Ground-state phase diagram of the Ising model on the Shastry–Sutherland lattice

The infinite Shastry–Sutherland lattice has sites (1,−2), (−2,−1), (2,1), (−1,2), repeated with periods (6,0) and (0,6), with metric R² = x² + y². Each site has a spin σ = ±1, and H = Σ J σᵢσⱼ + Σ Y σᵢσⱼσₖσₗ, counting each pair once, with couplings labelled by symmetry class. Y acts on every image of the 4-site cluster (1,−2), (4,−1), (2,1), (−1,2) (2 per site).

class | R² | example | pairs per site
1 | 8 | (4,−1) to (2,1) | 1/2
2 | 10 | (2,1) to (−1,2) | 2
5 | 34 | (1,−2) to (−4,1) | 2

Bound the ground-state energy per site, E₀, for all real J₁, J₂, J₅ and Y.

With spatial averages C = ⟨σᵢσⱼ⟩ and U = ⟨σᵢσⱼσₖσₗ⟩, the energy per site is E = (1/2)J₁C₁ + 2J₂C₂ + 2J₅C₅ + 2YU. An inequality that holds in every state of a small cluster can be averaged over all the cluster's symmetry images. That makes it a linear constraint on these moments in any configuration, periodic or not. Below, a, b, c, … are the values on a cluster's sites, in order, and brackets give the classes of their pairs.

On the triangle a (4,−1), b (2,1), c (−1,2) [ab in class 1; bc in 2; ac in 5], ⟨(a−b+c)²⟩ = 3 − 2C₁ − 2C₂ + 2C₅ ≥ 1, as the sum is odd, so L₁ = 1 − C₁ − C₂ + C₅ ≥ 0.
On the sites of L₁, (b+c−a)² ≥ 1 gives L₂ = 1 − C₁ + C₂ − C₅ ≥ 0.
On the triangle a (2,1), b (−1,2), c (1,4) [bc in 1; ab, ac in 2], (b+c−a)² ≥ 1 gives L₃ = 1 + C₁ − 2C₂ ≥ 0.
On (4,−1), (−1,2), (1,4) [bc in 1; ab, ac in 5], (b+c−a)² ≥ 1 gives L₄ = 1 + C₁ − 2C₅ ≥ 0.
On the sites of L₄, (a+b+c)² ≥ 1 gives L₅ = 1 + C₁ + 2C₅ ≥ 0.
On the sites of L₃, (a+b+c)² ≥ 1 gives L₆ = 1 + C₁ + 2C₂ ≥ 0.
On a (1,−2), b (4,−1), c (2,1), d (−1,2), add these lines, whose means follow the arrows:
  −(ab + cd) → −2C₂
  abcd → U
Over 2⁴ states the least sum is −1, so L₇ = 1 − 2C₂ + U ≥ 0.
On the sites of L₇, add:
  −ac → −C₂
  −bd → −C₅
  abcd → U
Over 2⁴ states the least sum is −1, so L₈ = 1 − C₂ − C₅ + U ≥ 0.
On the sites of L₇, add:
  −ac → −C₂
  bd → C₅
  −abcd → −U
Over 2⁴ states the least sum is −1, so L₉ = 1 − C₂ + C₅ − U ≥ 0.
On the sites of L₇, add:
  ac → C₂
  −bd → −C₅
  −abcd → −U
Over 2⁴ states the least sum is −1, so L₁₀ = 1 + C₂ − C₅ − U ≥ 0.
On the sites of L₇, add:
  ac → C₂
  bd → C₅
  abcd → U
Over 2⁴ states the least sum is −1, so L₁₁ = 1 + C₂ + C₅ + U ≥ 0.
On the sites of L₇, add:
  ab + cd → 2C₂
  abcd → U
Over 2⁴ states the least sum is −1, so L₁₂ = 1 + 2C₂ + U ≥ 0.
On a (1,−2), b (−2,−1), c (−4,1), d (2,1), e (−1,2), f (1,4), add:
  −(ad + df) → −2C₂
  ac + cf → 2C₅
  af − cd → 0, in a further class 6, with R² = 36
  abce + bdef → 2U
Over 2⁶ states the least sum is −2, so L₁₃ = 1 − C₂ + C₅ + U ≥ 0.
On the sites of L₁₃, add:
  ad + df → 2C₂
  −(ac + cf) → −2C₅
  af − cd → 0, in class 6
  abce + bdef → 2U
Over 2⁶ states the least sum is −2, so L₁₄ = 1 + C₂ − C₅ + U ≥ 0.

These enclose a polytope with 9 vertices. As E is linear, its least value at a vertex bounds E₀ from below.

vertex | k with Lₖ = 0 | C₁ | C₂ | C₅ | U | E
I | 1, 2, 3, 4, 7, 8, 9, 10 | 1 | 1 | 1 | 1 | (J₁ + 4J₂ + 4J₅ + 4Y)/2
II | 1, 2, 5, 6, 9, 10, 11, 12 | 1 | −1 | −1 | 1 | (J₁ − 4J₂ − 4J₅ + 4Y)/2
III | 3, 4, 5, 6, 9, 10 | −1 | 0 | 0 | 1 | (4Y − J₁)/2
IV | 1, 2, 7, 8, 11, 12, 13, 14 | 1 | 0 | 0 | −1 | (J₁ − 4Y)/2
V | 1, 3, 5, 7, 9, 13 | 0 | 1/2 | −1/2 | 0 | J₂ − J₅
VI | 2, 4, 6, 10, 12, 14 | 0 | −1/2 | 1/2 | 0 | J₅ − J₂
VII | 3, 4, 5, 6, 7, 8, 11, 12, 13, 14 | −1 | 0 | 0 | −1 | (−J₁ − 4Y)/2
VIII | 2, 4, 8, 14 | 1/3 | 0 | 2/3 | −1/3 | (J₁ + 8J₅ − 4Y)/6
IX | 1, 5, 11, 13 | 1/3 | 0 | −2/3 | −1/3 | (J₁ − 8J₅ − 4Y)/6

Periodic structures realize these:
I: σ = +1 everywhere.
II: σ = −1 only where x ≡ 0 mod 2 (4-site cell).
III: σ = −1 only where y ≡ 2 mod 3 (4-site cell).
IV: σ = −1 only where x + y ≡ 1 mod 4 (8-site cell).
V: σ = −1 only where y ≡ 1, 2, 10, 11 mod 12 (8-site cell).
VI: σ = −1 only where y ≡ 1, 5, 8, 10 mod 12 (8-site cell).
VII: σ = −1 only where 3x − y ≡ 1, 11 mod 12 (8-site cell).
VIII: σ = −1 only where y ≡ 1, 4, 11, 14, 16, 17 mod 18 (12-site cell).
IX: σ = −1 only where y ≡ 1, 2, 8 mod 9 (12-site cell).

As all 9 are realized, the bound is always exact. A realized vertex is a ground state wherever no adjacent vertex (in brackets) is lower, for example:
VII: J₁ + 2J₂ + 2J₅ + 4Y ≥ 0 (I), J₁ + 4Y ≥ 2J₂ + 2J₅ (II), Y ≥ 0 (III), J₁ ≥ 0 (IV), J₁ + 2J₂ + 4Y ≥ 2J₅ (V), J₁ + 2J₅ + 4Y ≥ 2J₂ (VI), J₁ + 2J₅ + 2Y ≥ 0 (VIII), J₁ + 2Y ≥ 2J₅ (IX).
VIII: J₁ + 6J₂ + 2J₅ + 8Y ≥ 0 (I), J₁ ≥ 4J₅ + 4Y (IV), 4Y ≥ J₁ + 6J₂ + 2J₅ (VI), J₁ + 2J₅ + 2Y ≤ 0 (VII).
IX: J₁ + 8Y ≥ 6J₂ + 2J₅ (II), J₁ + 4J₅ ≥ 4Y (IV), 6J₂ + 2J₅ + 4Y ≥ J₁ (V), 2J₅ ≥ J₁ + 2Y (VII).

The last table starts from the box in which each moment has its own range, and admits the Lₖ by cluster size. It counts the region's vertices and those that a structure realizes. The searches whose results were kept took 0.6 s.

inequalities | vertices | realized | relative volume
none | 16 | 2 | 11.1
up to 3 sites | 10 | 4 | 1.85
up to 4 sites | 9 | 7 | 1.02
up to 6 sites | 9 | 9 | 1.00